Ground-state bootstrap of three coupled Kerr oscillators with two-photon driving

Bosonic modes a, b and c have, with no cut-off on the number of quanta,
  H = a†²a² − a†a − 0.5(a†² + a²) + b†²b² − b†b − 0.5(b†² + b²) + c†²c² − c†c − 0.5(c†² + c²) + 0.25(a†b† + ab) + 0.25(b†c† + bc) + 0.25(a†c† + ac).
Bound its lowest eigenvalue E₀ on both sides.

Bounds, including derived ones, are rounded outwards (lower ones down, upper ones up). Widths and growth factors come from the printed numbers.

Means are taken in a ground state, averaged over (a, b, c) → (−a, −b, −c), (b, c) → (c, b), (a, b) → (b, a) and complex conjugation, so they are real. The equations of motion are
  [a, H] = 2a†a² − a† − a + 0.25b† + 0.25c†
  [b, H] = 2b†b² + 0.25a† − b† − b + 0.25c†
  [c, H] = 2c†c² + 0.25a† + 0.25b† − c† − c
Stationarity, ⟨[O, H]⟩ = 0, gives
  O = a²: 4⟨a†a³⟩ − 2⟨a†a⟩ + 0.5⟨b†a⟩ + 0.5⟨c†a⟩ − 1 = 0
  O = ab: 2⟨a†a²b⟩ + 2⟨b†ab²⟩ + 0.25⟨a†a⟩ − 2⟨ab⟩ − 2⟨b†a⟩ + 0.25⟨c†a⟩ + 0.25⟨b†b⟩ + 0.25⟨c†b⟩ + 0.25 = 0
  O = b²: 4⟨b†b³⟩ + 0.5⟨b†a⟩ − 2⟨b†b⟩ + 0.5⟨c†b⟩ − 1 = 0
  O = c²: 4⟨c†c³⟩ + 0.5⟨c†a⟩ + 0.5⟨c†b⟩ − 2⟨c†c⟩ − 1 = 0
  O = bc: 2⟨b†b²c⟩ + 2⟨c†bc²⟩ + 0.25⟨b†a⟩ + 0.25⟨c†a⟩ + 0.25⟨b†b⟩ − 2⟨bc⟩ − 2⟨c†b⟩ + 0.25⟨c†c⟩ + 0.25 = 0
No operator lowers the ground energy, so ⟨O†[H, O]⟩ ≥ 0:
  O = a: −2⟨a†²a²⟩ + ⟨a²⟩ + ⟨a†a⟩ − 0.25⟨ab⟩ − 0.25⟨ac⟩ ≥ 0
  O = a†: 2⟨a†²a²⟩ − ⟨a²⟩ + 3⟨a†a⟩ + 0.25⟨ab⟩ + 0.25⟨ac⟩ − 1 ≥ 0
  O = a†a: 2⟨a²⟩ − 0.25⟨ab⟩ − 0.25⟨ac⟩ ≥ 0
  O = a†b: 2⟨a†²b†a²b⟩ − 2⟨a†b†²ab²⟩ − 0.25⟨a†a²b⟩ − ⟨b†a²b⟩ + ⟨a†ab²⟩ + 4⟨a†b†ab⟩ − 0.25⟨a†abc⟩ + 0.25⟨b†ab²⟩ + 0.25⟨b†abc⟩ − 2⟨b†²b²⟩ − 0.5⟨ab⟩ + ⟨b²⟩ − 0.25⟨bc⟩ ≥ 0

By themselves, squares O†O with O above degree 2 add nothing, since their leading terms can't cancel. They count in the rows that impose both ⟨O†O⟩ ≥ 0 and ⟨O†[H, O]⟩ ≥ 0. The table has the least and greatest ⟨H⟩ that the constraints allow, for all O up to a degree, from exactly checked semidefinite duals. The width between them is relative to 1.05, the best upper bound's gain over the best coherent state, whose energy is about −3.557.

constraints | free moments | lower | upper | width | seconds
squares only | 20 | −4.787 | none | — | 0.08
both, degree 2 | 33 | −4.778 | −1.202 | 3.4 | 0.2
both, degree 3 | 105 | −4.675 | −2.681 | 1.9 | 4
both, degree 4 | 254 | −4.60806 | −4.222 | 0.37 | 98

A trial state with 18 oscillator states a mode gives E₀ ≤ −4.60792. With constraints left out at degree 3, each bound's distance from the opposite end of the best interval, [−4.60806, −4.60792], grows by the factor in brackets:

restriction | lower | upper
O above degree 2 only annihilates | −4.755 (×2.2) | −1.512 (×1.6)
O above degree 2 has at most one creation operator | −4.715 (×1.6) | −1.843 (×1.4)
no O above degree 2 mixes modes | −4.741 (×2.0) | −2.027 (×1.3)
⟨O†[H, O]⟩ ≥ 0 only to degree 2, stationarity kept | −4.675 (×1.0) | −1.872 (×1.4)
⟨O†O⟩ only to degree 2 | −4.765 (×2.3) | −2.195 (×1.3)

With ⟨H⟩ at most the trial state's energy, the constraints bound other means, beside uncertified values.

mean of | certified at degree 3 | an optimum with squares only
a†a | [1.24, 1.37] | 1.39
a†²a² | [0.71, 0.93] | 0.93
a†² + a² | [1.52, 1.72] | 1.75
a†b + b†a | [−0.78, −0.52] | −0.75
a†b† + ab | [−1.07, −0.83] | −1.03
a†b†ab | [1.55, 1.91] | 1.96

The best coherent state, rounded to a = 1, b = 1 and c = −1.1, gives E₀ ≤ −3.555. On the Fock states |1, 1, 1⟩, |1, 1, 3⟩, |1, 2, 2⟩, |1, 3, 1⟩, |3, 1, 1⟩,
  H = [−3, −0.5√6, 0.5, −0.5√6, −0.5√6; −0.5√6, 1, 0, 0, 0; 0.5, 0, −1, 0, 0; −0.5√6, 0, 0, 1, 0; −0.5√6, 0, 0, 0, 1],
and the vector (1, 0.25, −0.17, 0.25, 0.25) gives E₀ ≤ −3.98. The ratio ⟨a†²a²⟩/⟨a†a⟩² is in [0.37, 0.61], so the number distribution is narrower than Poisson's.